Two-mode Rabi model: lowest level of a sector

A doublet (σz = ±1, σ₊ = σ₋† = |↑⟩⟨↓|) couples to untruncated oscillators a and b. In units of a's quantum,
H = a†a + b†b + 1.5σz + 0.2(ab + a†b†)(σ₊ + σ₋).
Enclose the lowest energy E among the states that H connects to |0,0,↓⟩ (no quanta in a, none in b).

Bounds and percentage ranges are rounded outwards (lower ends down, upper ends up). Gaps, misses and percentage errors come from the printed numbers.

abσ₊ annihilates |0,0,↓⟩, and a†b†σ₊ and a†b†σ₋ alternately generate |0,0,↓⟩, |1,1,↑⟩, |2,2,↓⟩, |3,3,↑⟩, |4,4,↓⟩, …. In this chain d(n) = ⟨n|H|n⟩ and β(n) = ⟨n−1|H|n⟩², counting sites from 0.
|2j,2j,↓⟩: d(2j) = 2j + 2j − 1.5 = 4j − 1.5, β(2j) = 0.04(2j)².
|2j+1,2j+1,↑⟩: d(2j+1) = (2j+1) + (2j+1) + 1.5 = 4j + 3.5, β(2j+1) = 0.04(2j+1)².
Thus d = −1.5, 3.5, 2.5, 7.5, 6.5, 11.5, 10.5, 15.5, … and β = 0, 0.04, 0.16, 0.36, 0.64, 1, 1.44, 1.96, ….

For any weight q > 0, a link can lower the energy by at most qψ(n)² + (β/q)ψ(n−1)², by a completed square. So H ≥ diag R, with R(n) = d(n) − q(n) − β(n+1)/q(n+1) and q(0) = 0. The weights q(2j) = 1.6(2j) and q(2j+1) = 1.6(2j+1) give
R(2j) = 4j − 1.5 − 1.6(2j) − 0.025(2j+1) = 0.75j − 1.525,
R(2j+1) = 4j + 3.5 − 1.6(2j+1) − 0.025(2j+2) = 0.75j + 1.85.
So R = −1.525, 1.85, −0.775, 2.6, −0.025, … and E ≥ R(0) = −1.525.

Now keep sites 0 to 3 exact. Beyond site 3, R(n) ≥ R(4) = −0.025 ≥ x = −1.5082, so there the pivots of H − x, eliminated inwards by p(n) = d(n) − x − β(n+1)/p(n+1), are at least q(n). From q(4) = 6.4, rounding down:
p(3): 9.0082 − 0.64/6.4 → 8.9082
p(2): 4.0082 − 0.36/8.9082 → 3.9677
p(1): 5.0082 − 0.16/3.9677 → 4.9678
p(0): 0.0082 − 0.04/4.9678 → 0.0001
All are positive, so E ≥ −1.5082. The state ψ = (50, −2) has Σψ² = 2504 and Σdψ² = −3750 + 14 = −3736, and the links subtract 2(100√0.04) ≥ 40, so ⟨H⟩ ≤ (−3736 − 40)/2504 ≤ −1.5079.

The coupling lowers the level by S = d(0) − E ≈ 0.00805. Each row is a separate certificate, whose pivots keep more digits than the worked ones.
last site kept | lower (pivots) | upper (chain cut there) | gap/S | time
1 | −1.508068 | −1.507987 | 0.010 | 3 ms
2 | −1.5080526 | −1.5080513 | 1.6e-4 | 5 ms
3 | −1.5080519744 | −1.5080519669 | 9.3e-7 | 3 ms

The bound −1.525 misses by 211% of S, of which 32% is ⟨R⟩ − R(0) and 68% the dropped squares. Uncertified, ⟨a†a⟩ ≈ 0.00165, ⟨b†b⟩ ≈ 0.00165 and ⟨σz⟩ ≈ −0.997.

Second-order perturbation theory about site 0 gives −1.5 − 0.04/5 ≈ −1.5080000, which is too high by 0.65% of S. Fourth order adds (0.04/5²)(0.04/5 − 0.16/4) ≈ −0.0000512, and the sum, −1.5080512, is too high by 0.0095% to 0.0097% of S. Without the odd links (rotating-wave approximation) the lowest level is the unpaired |0,0,↓⟩, at −1.5, which is too high by 100% of S.

With the couplings scaled by λ, new round weights, and the miss and S taken from each row's upper bound:
λ | bound from the least R | E | its miss/S
0.25 | −1.502000 | [−1.500501, −1.500500] | 300%
0.5 | −1.50625 | [−1.50201, −1.50200] | 213%
1.5 | −1.5563 | [−1.5183, −1.5182] | 209%
2 | −1.6000 | [−1.5329, −1.5328] | 205%
3 | −1.7250 | [−1.5769, −1.5768] | 193%